Which solvable potential comes closest to a sum of inverse powers?

In the continuum in three dimensions, H = −∇² + V(r) (ħ = 1, mass ½), with V(r) = −2/r − 0.25/r^(3/2). With n radial nodes, bound the levels (n = 0, ℓ = 0), (n = 0, ℓ = 1), (n = 1, ℓ = 1) and (n = 2, ℓ = 0) by pointwise comparison with solvable potentials. Errors, in brackets, are relative to the binding energy.

Bounds are rounded outwards (lower ones down, upper ones up). Errors and the gap come from the printed numbers.

Let U be V plus the centrifugal term. If U − W ≥ c everywhere, min–max puts each level above c plus W's level, and U − W ≤ c puts it below. Each c is proved in interval arithmetic, for rounded parameters. Only some of the forms tried are listed. On each side the last is the best, leaving aside any that barely improves on a simpler one. Errors are measured from the middle of the node count's interval.

For n = 0, ℓ = 0, U = −2/r − 0.25/r^(3/2), and a validated node count gives −1.3783 < E < −1.3782.
- The Kratzer form, W = s(s − 1)/r² − b/r, has the level −b²/(2n + 2s)². With s = 0.92 and b = 2.21: W = −0.0736/r² − 2.21/r and U − W ≥ −0.0067, tightest at r ≈ 0.34 and ∞. Adding −(2.21/1.84)² ≈ −1.4426 gives E ≥ −1.450 (5.2%).
- The Eckart form, W = s(s − 1)α²/sinh²(αr) − bα coth(αr), has the level −b²/(2n + 2s)² − α²(n + s)² if b > 2α(n + s)². With α = 0.28, s = 0.95 and b = 2.37: W = −0.003724/sinh²(0.28r) − 0.6636 coth(0.28r) and U − W ≥ 0.2222, tightest at r ≈ 1.4. Adding −(2.37/1.9)² − 0.266² ≈ −1.6267 gives E ≥ −1.405 (1.9%).
- The oscillator form, W = s(s − 1)/r² + b²r², has the level b(4n + 2s + 1). With s = 1 and b = 0.391: W = 0.152881r² and U − W ≤ −1.698, tightest at r ≈ 2.0. Adding 0.391·3 ≈ 1.173 gives E ≤ −0.52 (62%).
- Coulomb, with s = 1 and b = 2.41: W = −2.41/r and U − W ≤ 0.1634, tightest at r ≈ 0.83. Adding −(2.41/2)² ≈ −1.4520 gives E ≤ −1.288 (6.5%).
- From above, the search found no gain from moving s away from 1 in the Coulomb and oscillator forms.
The gap is 8.5%. This is how far the two best curves lie from U:
r | 0.22 | 0.52 | 1.1 | 1.9 | 3.1
probability inside r | 2% | 15% | 52% | 85% | 98%
Eckart, below | 0.031 | 0.029 | 0.003 | 0.005 | 0.038
Coulomb, above | 0.722 | 0.042 | 0.007 | 0.043 | 0.077

For n = 0, ℓ = 1, U = −2/r − 0.25/r^(3/2) + 2/r², and a validated node count gives −0.287513 < E < −0.287512.
- Kratzer, with s = 1.93 and b = 2.07: W = 1.7949/r² − 2.07/r and U − W ≥ −0.00248, tightest at r ≈ 2.3. Adding −(2.07/3.86)² ≈ −0.28758 gives E ≥ −0.2901 (0.90%).
- Eckart, with α = 0.035, s = 1.96 and b = 2.15: W = 0.00230496/sinh²(0.035r) − 0.07525 coth(0.035r) and U − W ≥ 0.017226, tightest at r ≈ 7.0. Adding −(2.15/3.92)² − 0.0686² ≈ −0.305525 gives E ≥ −0.28830 (0.27%).
- Oscillator, with s = 2 and b = 0.0737: W = 2/r² + 0.00543169r² and U − W ≤ −0.5454, tightest at r ≈ 5.8. Adding 0.0737·5 ≈ 0.3685 gives E ≤ −0.176 (39%).
- Coulomb, with s = 2 and b = 2.2: W = 2/r² − 2.2/r and U − W ≤ 0.01897, tightest at r ≈ 3.5. Adding −(2.2/4)² ≈ −0.30250 gives E ≤ −0.2835 (1.4%).

For n = 1, ℓ = 1, U = −2/r − 0.25/r^(3/2) + 2/r², and a validated node count gives −0.123653 < E < −0.123652.
- Kratzer, with s = 1.91 and b = 2.06: W = 1.7381/r² − 2.06/r and U − W ≥ 0, tightest at r ≈ 4.4 and ∞. Adding −(2.06/5.82)² ≈ −0.12528 gives E ≥ −0.1253 (1.3%).
- Eckart, with α = 0.017, s = 1.95 and b = 2.12: W = 0.0005353725/sinh²(0.017r) − 0.03604 coth(0.017r) and U − W ≥ 0.007575, tightest at r ≈ 14. Adding −(2.12/5.9)² − 0.05015² ≈ −0.131627 gives E ≥ −0.12406 (0.33%).
- Oscillator, with s = 2 and b = 0.0121: W = 2/r² + 0.00014641r² and U − W ≤ −0.1611, tightest at r ≈ 19. Adding 0.0121·9 ≈ 0.1089 gives E ≤ −0.052 (58%).
- Coulomb, with s = 2 and b = 2.13: W = 2/r² − 2.13/r and U − W ≤ 0.00521, tightest at r ≈ 8.3. Adding −(2.13/6)² ≈ −0.12603 gives E ≤ −0.1208 (2.3%).

For n = 2, ℓ = 0, U = −2/r − 0.25/r^(3/2), and a validated node count gives −0.12865 < E < −0.12864.
- Kratzer, with s = 0.86 and b = 2.13: W = −0.1204/r² − 2.13/r and U − W ≥ 0, tightest at r ≈ 0.93 and ∞. Adding −(2.13/5.72)² ≈ −0.1387 gives E ≥ −0.139 (8.0%).
- Eckart, with α = 0.033, s = 0.91 and b = 2.2: W = −0.0000891891/sinh²(0.033r) − 0.0726 coth(0.033r) and U − W ≥ 0.02066, tightest at r ≈ 0.48 and 12. Adding −(2.2/5.82)² − 0.09603² ≈ −0.15211 gives E ≥ −0.1315 (2.2%).
- Coulomb, with s = 1 and b = 2.13: W = −2.13/r and U − W ≤ 0.00521, tightest at r ≈ 8.3. Adding −(2.13/6)² ≈ −0.12603 gives E ≤ −0.1208 (6.1%).

By these comparisons, the step from (n = 0, ℓ = 1) up to (n = 2, ℓ = 0) is between 0.152 and 0.168, which proves their order.